How many s, p, d, f and g electrons does Es¹⁹⁺ have?

The einsteinium ion Es¹⁹⁺ has 80 electrons and a fixed nucleus, with H = Σᵢ(−½∇ᵢ² − 99/rᵢ) + W (continuum, nonrelativistic, atomic units), where W sums 1/rᵢⱼ over 3160 pairs. Let n count the electrons with orbital angular momentum l. Bound ⟨n⟩ in an exact ground state, of energy E.

Bounds are rounded outwards (lower ones down, upper ones up). The gap and percentages come from the printed numbers.

The Hartree–Fock determinant [Xe] 4f¹⁴ 5d¹⁰ 5f² ³H gives E ≤ −30434. So for any number t, a lower bound L on H + tn gives, in the ground state, t⟨n⟩ ≥ L − E ≥ L + 30434. Smearing the 80 electrons to Gaussians of width s lowers their repulsion, and their difference from a screening charge (charges q shaped like exp(−r²/a²)) has a positive Coulomb energy. Dropping that square gives Onsager's inequality W ≥ Σᵢu(rᵢ) − D, with u(r) = maxₛ[Σq erf(r/√(a² + s²))/r − 1/(√(2π)s)] and D = ΣΣqq′/√(π(a² + a′²)). That leaves independent electrons, whose lowest levels we add up. At t = 0, (q, a) = (3.3, 0.02), (13.2, 0.07), (33.6, 0.21), (29.6, 0.54) gives D ≤ 10481.91 (the unrounded sum of self-energies near 217, 993, 2145, 647 and cross terms near 675, 593, 204, 2261, 810, 1937). At a few radii, with one term for each Gaussian and the smeared electron's self-energy last, adding the terms as rounded:

r | best s | u(r) | screened charge 99 − ru
0.01 | 0.011 | 153 + 209 + 180 + 62 − 36 = 568 | 93.3
0.03 | 0.016 | 99 + 196 + 179 + 62 − 25 = 511 | 83.7
0.1 | 0.035 | 33.0 + 122.7 + 165.8 + 61.0 − 11.4 = 371.1 | 61.9
0.3 | 0.082 | 11.0 + 44.0 + 105.3 + 55.5 − 4.9 = 210.9 | 35.7
1 | 0.32 | 3.30 + 13.20 + 33.59 + 28.88 − 1.25 = 77.72 | 21.3

Lower bounds on the filled levels of −½∇² − 99/r + u are 1s² −4347.89, 2s² −784.34, 2p⁶ −763.17, 3s² −216.52, 3p⁶ −205.61, 3d¹⁰ −184.71, 4s² −69.09, 4p⁶ −63.80, 4d¹⁰ −53.76, 4f¹⁴ −39.75, 5s² −26.88, 5p⁶ −24.61, 5d¹⁰ −20.48, 5f² −15.22, so E ≥ −20409.02 − 10481.91 ≥ −30891. That gap, 457 or 1.5% of the upper bound's size, gets divided by t, so t can't be small, while a large t distorts the atom.

The term tn shifts every level of one l by t, so t > 0 bounds the count from below and t < 0 from above. Each time the screening is refitted and the levels are refilled. An l that the determinant leaves empty is only lowered. The table has the best t of a round series, and, if that gives information, a smaller and a larger one.

l | t | L | count
s | 100 | −30159 | ≥ 2.7
s | 200 | −29559 | ≥ 4.3
s | 500 | −28349 | ≥ 4.1
s | −20 | −31153 | ≤ 36.0
s | −50 | −31894 | ≤ 29.2
s | −100 | −33637 | ≤ 32.1
p | 100 | −29331 | ≥ 11.0
p | 200 | −28133 | ≥ 11.5
p | 500 | −26283 | ≥ 8.3
p | −20 | −31484 | ≤ 52.5
p | −50 | −32627 | ≤ 43.9
p | −100 | −35137 | ≤ 47.1
d | 20 | −30439 | ≥ −0.3 (no information)
d | 50 | −29888 | ≥ 10.9
d | 100 | −29388 | ≥ 10.4
d | −20 | −31560 | ≤ 56.3
d | −50 | −32814 | ≤ 47.6
d | −100 | −35531 | ≤ 51.0
f | 20 | −30608 | ≥ −8.7 (no information)
f | 50 | −30390 | ≥ 0.8
f | 100 | −30390 | ≥ 0.4
f | −20 | −31394 | ≤ 48.0
f | −50 | −32416 | ≤ 39.7
f | −100 | −34736 | ≤ 43.1
g | −20 | −31044 | ≤ 30.5
g | −50 | −31719 | ≤ 25.7
g | −100 | −33718 | ≤ 32.9

With the p levels raised by 200, (q, a) = (2.7, 0.018), (11, 0.062), (30.2, 0.18), (35.9, 0.55) gives D ≤ 10010.87 and, per electron, the lower bounds 1s² −4359.87, 2s² −794.45, 2p⁶ −573.77, 3s² −224.53, 3d¹⁰ −193.22, 4s² −74.81, 4d¹⁰ −59.67, 4f¹⁴ −45.90, 5s² −28.93, 5d¹⁰ −22.31, 5f¹⁴ −16.78, 6s² −14.41, 3p⁴ −13.81, so H + tn ≥ −18121.38 − 10010.87 ≥ −28133. Compared with t = 0, the filling has 12 more in 5f and 2 more in 6s, with 2 fewer in 3p, 6 fewer in 4p and 6 fewer in 5p. Hence the p count is ≥ (−28133 + 30434)/200 ≥ 11.5.

With the d levels lowered by 50, (q, a) = (3.9, 0.022), (16.6, 0.081), (33.8, 0.25), (24.8, 0.96) gives D ≤ 9133.13 and, per electron, the lower bounds 1s² −4372.40, 2s² −807.79, 2p⁶ −786.61, 3d¹⁰ −257.68, 3s² −239.26, 3p⁶ −228.42, 4d¹⁰ −122.03, 4s² −86.96, 4p⁶ −81.76, 5d¹⁰ −80.87, 6d¹⁰ −65.41, 7d¹⁰ −59.13, 4f⁴ −59.02, so H + tn ≥ −23680.84 − 9133.13 ≥ −32814. Compared with t = 0, the filling has 10 more in 6d and 10 more in 7d, with 10 fewer in 4f, 2 fewer in 5s, 6 fewer in 5p and 2 fewer in 5f. Hence the d count is ≤ (−32814 + 30434)/(−50) ≤ 47.6.

With the g levels lowered by 50, (q, a) = (4, 0.022), (17.2, 0.083), (34.7, 0.28), (23.4, 0.89) gives D ≤ 9049.64 and, per electron, the lower bounds 1s² −4377.73, 2s² −813.39, 2p⁶ −792.35, 3s² −242.39, 3p⁶ −231.79, 3d¹⁰ −211.69, 4s² −86.45, 4p⁶ −81.34, 4d¹⁰ −71.86, 5g¹⁸ −67.28, 4f¹⁴ −59.38, 6g² −59.29, so H + tn ≥ −22669.24 − 9049.64 ≥ −31719. Compared with t = 0, the filling has 18 more in 5g and 2 more in 6g, with 2 fewer in 5s, 6 fewer in 5p, 10 fewer in 5d and 2 fewer in 5f. Hence the g count is ≤ (−31719 + 30434)/(−50) ≤ 25.7.

Taking the best rows, and that each count lies between 0 and 80:

l | determinant | certified
s | 2 + 2 + 2 + 2 + 2 | 4.3 to 29.2
p | 6 + 6 + 6 + 6 | 11.5 to 43.9
d | 10 + 10 + 10 | 10.9 to 47.6
f | 14 + 2 | 0.8 to 39.7
g | 0 | 0.0 to 25.7

The lower bounds account for 27.5 of the 80 electrons, or 34%. The table shows a positive mean count for s, p, d and f, and leaves that open for g.